Ground-state conditions on ⟨X⟩ for the transverse-field Ising ferromagnet on a six-coordinated trigonal net, J = (−0.5, −1), h = 1.5

Spins 1/2 with Pauli matrices X, Y, Z sit on an infinite six-coordinated trigonal net. Its 3D cell has six sites (A1 to A6), and A4(−1,0,0) is A4 shifted by (−1,0,0) cells. Each cell's 18 bonds form two symmetry classes:
class 1, J₁ = −0.5: A1–A2, A1–A3, A2–A4(−1,0,0), A3–A6, A4–A5, A5–A6(1,0,0) (making hexagons)
class 2, J₂ = −1: A1–A2(1,0,0), A1–A2(0,0,1), A1–A3(0,−1,0), A1–A3(0,0,−1), A2–A4, A2–A4(−1,−1,0), A3–A6(1,0,0), A3–A6(0,−1,0), A4–A5(0,−1,0), A4–A5(0,0,−1), A5–A6, A5–A6(1,0,−1) (making separate nets)
H = Σ J ZᵢZⱼ − h Σ Xᵢ counts each bond once, with h = 1.5. Bound x, the mean of ⟨X⟩ over the sites, from both sides, for every periodic state that has the least energy per site, e.

Bounds and ranges are rounded outwards (lower ends down, upper ends up). Widths and percentages come from the printed numbers.

Let z₁, z₂ be the means of ⟨ZZ⟩ over each class and x that of ⟨X⟩ over the sites. Then e = −0.5 z₁ − 2z₂ − 1.5 x. A ground state is stationary, ⟨[H, O]⟩ = 0 for any local O. It is also stable, ⟨P†[H, P]⟩ ≥ 0, as no local operator P can lower its energy (Bratteli–Kishimoto–Robinson). Both conditions are linear in the state, so they survive averaging over symmetries.

Call A1 site 0 and its neighbours A2, A3, A2(1,0,0), A2(0,0,1), A3(0,−1,0), A3(0,0,−1) sites 1 to 6. Then
  [H, Z₀]/2i = 1.5 Y₀
  [H, Y₀]/2i = −1.5 Z₀ + 0.5 X₀Z₁ + 0.5 X₀Z₂ + X₀Z₃ + X₀Z₄ + X₀Z₅ + X₀Z₆
For P = aZ₀ + ibY₀, stability reads a²(1.5 x) + 2ab(1.5) + b²(1.5 x + z₁ + 4z₂) ≥ 0 for all real a and b. So x > 0 and, since |⟨ZZ⟩| ≤ 1, the determinant gives 1.5 x² + 5x ≥ 1.5. That alone proves x ≥ 0.276.
Stationarity of Y₀Z₁, with equivalent strings merged, is
  0.5 x + 1.5 ⟨Y₀Y₁⟩ − 1.5 z₁ + 0.5 ⟨X₀Z₁Z₂⟩ + ⟨X₀Z₁Z₃⟩ + ⟨X₀Z₁Z₄⟩ + ⟨X₀Z₁Z₅⟩ + ⟨X₀Z₁Z₆⟩ = 0.

Any state bounds e from above. These repeat a unit along the given cell vectors, perhaps with commuting or disjoint gates on top, so that interval arithmetic can evaluate them on the infinite lattice.
optimized unit | repeated by | e ≤
six unentangled spins | (1,0,0) (0,1,0) (0,0,1) | −2.725 + 10⁻⁶
six spins with 18 commuting gates exp(−iθSᶻSᶻ), one a bond, in local axes | (1,0,0) (0,1,0) (0,0,1) | −2.7261
one 12-site cluster | (1,0,0) (0,1,0) (0,0,2) | −2.7255
one 12-site cluster joined by three 4-site gates | (1,0,0) (0,1,0) (0,0,2) | −2.7259

The matrix ⟨P†Q⟩ over any list of operators is positive semidefinite in every state. A ground state averaged over symmetries keeps its energy, so entries can be equated under translations and 12 point operations, and many vanish or coincide by spin symmetries and time reversal. Optimizing over the remaining entries, or moments, is a semidefinite program, whose dual certificate is verified in interval arithmetic. The list is centred on A1, with 1 included, and reach is the sum of an operator's sites' distances from the centre, in bonds. This positivity uses X, Y, Z to reach 2 (99); H's own bond strings to reach 1 (6); other Pauli strings on bonds to reach 1 (48). Stability uses X, Y, Z to reach 1 (21); bond strings to reach 1 (54). The equations come from those short products O of two listed operators whose commutator needs no new moment. Each row minimizes and maximizes x, and also e where no trial energy is assumed.
row | constraints | moments | equations | x | width, of the possible 2 | e | seconds for x
1 | positivity, and e at most the unentangled state's | 712 | 0 | 0.265 to 0.352 | 4.4% | ≥ −2.7293 | 0.5
2 | positivity, and e at most the best trial state's | 712 | 0 | 0.272 to 0.346 | 3.7% | ≥ −2.7293 | 0.5
3 | positivity and stationarity, with no trial state | 712 | 16 | −0.895 to 0.895 | 90% | −2.7292 to 2.7292 | 0.3
4 | row 3, and stability for P on one site | 712 | 16 | 0.299 to 0.895 | 30% | −2.7292 to −1.5134 | 0.4
5 | row 3, and stability for sums of one-site operators | 712 | 16 | 0.300 to 0.880 | 29% | −2.7292 to −1.6426 | 0.5
6 | row 5, with bond strings in those sums | 1098 | 61 | 0.302 to 0.871 | 28% | −2.7281 to −1.7358 | 1
7 | row 6 without stationarity | 1098 | 0 | 0.302 to 0.877 | 29% | −2.7282 to −1.7124 | 1
8 | row 6, and e at most the best trial state's | 1098 | 61 | 0.302 to 0.312 | 0.50% | ≥ −2.7281 | 2
9 | row 8 with longer lists | 3003 | 95 | 0.302 to 0.308 | 0.30% | ≥ −2.7273 | 25

Row 9 takes X, Y, Z to reach 3 (291); H's own bond strings to reach 3 (36) for positivity. The trial energy alone (row 2) leaves a window of 0.074, stability and stationarity alone (row 6) leave 0.569, and together (row 8) they leave 0.01. With no wavefunction at all, the conditions prove e ≤ −1.7358, which is weaker than even the unentangled state.

The rows' certificates aren't printed. Row 9 gives the best lower bound on e, and a trial state the best upper one. So −2.7273 ≤ e ≤ −2.7261. Quantum Monte Carlo on 1296 sites at temperature 1/10 gives an uncertified −2.7253 ± 0.0005, which is 0.0008 above the upper bound, but within twice its error of it.
The result is 0.302 ≤ x ≤ 0.308, from row 9. The unentangled state has 0.300, which is ruled out, and the best trial state has 0.303. Row 8 also bounds other symmetry-averaged means:
mean | proved range
z₁ | 0.900 to 0.909
z₂ | 0.903 to 0.909
ZZ on A1–A4 (2 steps apart) | 0.899 to 0.909
ZZ on A1–A6 (2 steps apart) | 0.897 to 0.909
ZZ on A1–A5(0,−1,0) (3 steps apart) | 0.896 to 0.912
ZZ on A1–A5 (3 steps apart) | 0.897 to 0.911

At other fields, row 6 needs no trial state to give:
h | x | e | width of e's range, relative to its lower end
0.5 | 0.100 to 0.739 | −2.5251 to −0.7484 | 70%
1 | 0.200 to 0.815 | −2.6007 to −1.2526 | 52%
2 | 0.406 to 0.908 | −2.9087 to −2.2118 | 24%
2.5 | 0.513 to 0.932 | −3.1438 to −2.6877 | 15%
3.5 | 0.730 to 0.960 | −3.7848 to −3.6476 | 3.6%